Moment hierarchy for the spin-1/2 Heisenberg model on the bond-decorated dice lattice, J = (1, 1)

Spins 1/2 sit on the infinite dice lattice with an extra site on every bond. Its 2D cell has nine sites (A, B1, B2, C1 to C6), and C1(1,0) is C1 shifted by (1,0) cells. Each cell's twelve bonds form two symmetry classes:
class 1, J₁ = 1: B1–C1, B1–C2, B1–C3, B2–C4, B2–C5, B2–C6 (making three-arm stars)
class 2, J₂ = 1: A–C1(1,0), A–C2, A–C3(0,1), A–C4, A–C5(1,−1), A–C6(1,0) (making six-arm stars)
H = Σ J Sᵢ·Sⱼ counts each bond once, with ħ = 1. Bound the ground-state energy per site, e.

Bounds and proved ranges are rounded outwards (lower ends down, upper ends up), and a tiny safety margin can shift even round values. Gaps and percentages come from the printed numbers.

Let c₁, c₂ be the means of ⟨S·S⟩ over each class. Then e = (2/3)c₁ + (2/3)c₂. Squares give a first bound. Their four-spin terms cancel by S×S = iS, and an unbonded pair is given its extreme S·S.
Let S be A's spin, and L₂ the sum over C1(1,0), C2, C3(0,1), C4, C5(1,−1), C6(1,0). For U = −4S − 0.5 L₂ + iS×L₂ and V = 2 + S·L₂,
  0 ≤ U†·U + V² = 16 + 14S·L₂ + L₂².
On average S·L₂ = 6c₂ and L₂² ≤ 12, so 84c₂ ≥ −28.
Let S be B1's spin, and L₁ the sum over C1, C2, C3. For U = −2.5 S − 0.5 L₁ + iS×L₁ and V = 1.3 + S·L₁,
  0 ≤ U†·U + V² = 6.3775 + 8.1 S·L₁ + L₁².
On average S·L₁ = 3c₁ and L₁² ≤ 3.75, so 24.3 c₁ ≥ −10.1275.
Multiplying by 0.007937 and 0.02743 and adding gives e ≥ −0.50004 + R, with the remainder R = 0.00012 c₁ − 0.00005 c₂ (rounded away from zero). Since c₁ ≥ −3/4 and c₂ ≤ 1/4, R ≥ −0.00011. So e ≥ −0.5002.

Any state bounds e from above. These repeat a unit along the given cell vectors, perhaps with commuting or disjoint gates on top, so that interval arithmetic can evaluate them on the infinite lattice.
optimized unit | repeated by | e ≤
nine unentangled spins | (1,0) (0,1) | −0.3333
nine spins with 12 commuting gates exp(−iθSᶻSᶻ), one a bond, in local axes | (1,0) (0,1) | −0.4606
one 15-site and one 12-site cluster | (1,0) (1,−3) | −0.4417
one 16-site and one 11-site cluster joined by four 4-site and two 3-site gates | (1,1) (1,−2) | −0.4715

The matrix ⟨P†Q⟩ over any list of operators is positive semidefinite in every state. A ground state averaged over symmetries keeps its energy, so entries can be equated under translations and 12 point operations, and many vanish or coincide by spin symmetries and time reversal. Optimizing over the remaining entries, or moments, is a semidefinite program, whose dual certificate is verified in interval arithmetic. Lists are centred on A, B1 and C1, with 1 included, and reach is the sum of an operator's sites' distances from the centre, in bonds. For example, with A, C2, C4 as sites 0 to 2, the matrix's real part, summed over components, includes
P \ Q | S₀ | S₁ | S₂ | iS₀×S₁ | iS₀×S₂
S₀ | 3/4 | c₂ | c₂ | −c₂ | −c₂
S₁ | c₂ | 3/4 | ⟨S₁·S₂⟩ | c₂ | 0
S₂ | c₂ | ⟨S₁·S₂⟩ | 3/4 | 0 | c₂
iS₀×S₁ | −c₂ | c₂ | 0 | 3/8 − (1/2)c₂ | (1/2)⟨S₁·S₂⟩
iS₀×S₂ | −c₂ | 0 | c₂ | (1/2)⟨S₁·S₂⟩ | 3/8 − (1/2)c₂

rung | operators added (how many at each centre) | moments | e ≥ | relative gap to −0.4715 | uncertified c₁, c₂ | seconds
1 | Sᵢ to reach 1 (7+4+3) | 7 | −1.0001 | 112% | −0.750, −0.750 | <0.1
2 | Sᵢ to reach 6 (73+64+73) | 130 | −1.0001 | 112% | −0.750, −0.750 | 0.1
3 | Sᵢ·Sⱼ on bonds to reach 7 (36+36+36) | 203 | −0.6674 | 42% | −0.524, −0.477 | 0.3
4 | Sᵢ×Sⱼ on bonds to reach 9 (60+57+52) | 443 | −0.5138 | 9.0% | −0.425, −0.346 | 1
5 | rank-2 SᵢSⱼ on bonds to reach 7 (36+36+36) | 443 | −0.5138 | 9.0% | −0.425, −0.346 | 1
6 | products of spins two steps apart to reach 2 (63+18+24) | 884 | −0.4868 | 3.2% | −0.412, −0.318 | 2
7 | three-spin products to reach 3 (84+24+32) | 1397 | −0.4806 | 1.9% | −0.406, −0.314 | 4
8 | Sᵢ·Sⱼ on bonds to reach 11 (84+78+81); Sᵢ×Sⱼ on bonds to reach 13 (114+111+106); rank-2 SᵢSⱼ on bonds to reach 11 (84+78+81); products of spins two steps apart to reach 6 (171+207+144); three-spin products to reach 6 (132+84+104) | 4495 | −0.4797 | 1.7% | −0.406, −0.313 | 57
Rank 2 is the symmetric traceless part of the tensor product, and pairs two steps apart get all three products. Three-spin products live on connected triples, as Sᵢ(Sⱼ·Sₖ) and Sᵢ·(Sⱼ×Sₖ). The levels of a three-arm star require 3c₁ ≥ −1.25, but rungs 1, 2, 3, 4 and 5 have −2.250, −2.250, −1.572, −1.275 and −1.275. Rung 6 has −1.236.

Starting from rung 7's −0.4806, each group of operators is either dropped or extended by one shell, and the extensions' gains were used to choose rung 8:
operators | e ≥ if dropped | next reach (how many) | moments | e ≥ if extended
Sᵢ | −0.4846 | 7 (103+97+89) | 1612 | −0.4806
Sᵢ·Sⱼ on bonds | −0.4807 | 9 (60+57+52) | 1500 | −0.4806
Sᵢ×Sⱼ on bonds | −0.4883 | 11 (84+78+81) | 1633 | −0.4806
rank-2 SᵢSⱼ on bonds | −0.4806 | 9 (60+57+52) | 1500 | −0.4806
products of spins two steps apart | −0.4815 | 4 (99+63+78) | 1787 | −0.4802
three-spin products | −0.4868 | 5 (84+24+76) | 1717 | −0.4805
Dropping Sᵢ×Sⱼ on bonds costs most, 0.0077 or 85% of that rung's gap. Of the extensions that were run, that of products of spins two steps apart gains most, 0.0004 or 4.4% of that rung's gap. Adding Sᵢ·Sⱼ on bonds gained 0.3327 at first, but only 0.0001 of that is lost by dropping them now.

Rung 8 raises the −0.5002 worked out above to −0.4797, with a separate certificate that isn't printed. So −0.4797 ≤ e ≤ −0.4715, which is 0.1382 to 0.1464 below the unentangled state's −0.3333. Quantum Monte Carlo on 900 sites at temperature 1/40 gives an uncertified −0.4735 ± 0.0001, 76% of the way from the lower bound to the upper. Minimizing and maximizing a mean under rung 7 and e ≤ −0.4715 bounds it too.
symmetry-averaged mean | rung 8, uncertified | best trial state | proved range
c₁ | −0.406 | −0.402 | −0.416 to −0.381
c₂ | −0.313 | −0.306 | −0.326 to −0.292
S·S on A–B1 (2 steps) | 0.156 | not run | 0.095 to 0.205
S·S on A–C1 (3 steps) | −0.176 | not run | −0.247 to −0.075
S·S on A–A(1,0) (4 steps) | 0.149 | not run | ≥ −0.019

At other values of J₂, rung 7 and a state with commuting gates, its repeating unit and angles chosen afresh for each row, give these bounds, beside the rung's uncertified means:
J₂ | e ≥ | e ≤ | relative gap | c₁ | c₂ | S·S on A–B1
0.25 | −0.3259 | −0.3141 | 3.8% | −0.41 | −0.30 | 0.15
0.5 | −0.3767 | −0.3616 | 4.2% | −0.41 | −0.31 | 0.16
0.75 | −0.4284 | −0.4107 | 4.3% | −0.41 | −0.31 | 0.16
1.25 | −0.5332 | −0.5113 | 4.3% | −0.40 | −0.32 | 0.17
1.5 | −0.5860 | −0.5624 | 4.2% | −0.40 | −0.32 | 0.17
2 | −0.6924 | −0.6659 | 4.0% | −0.40 | −0.32 | 0.18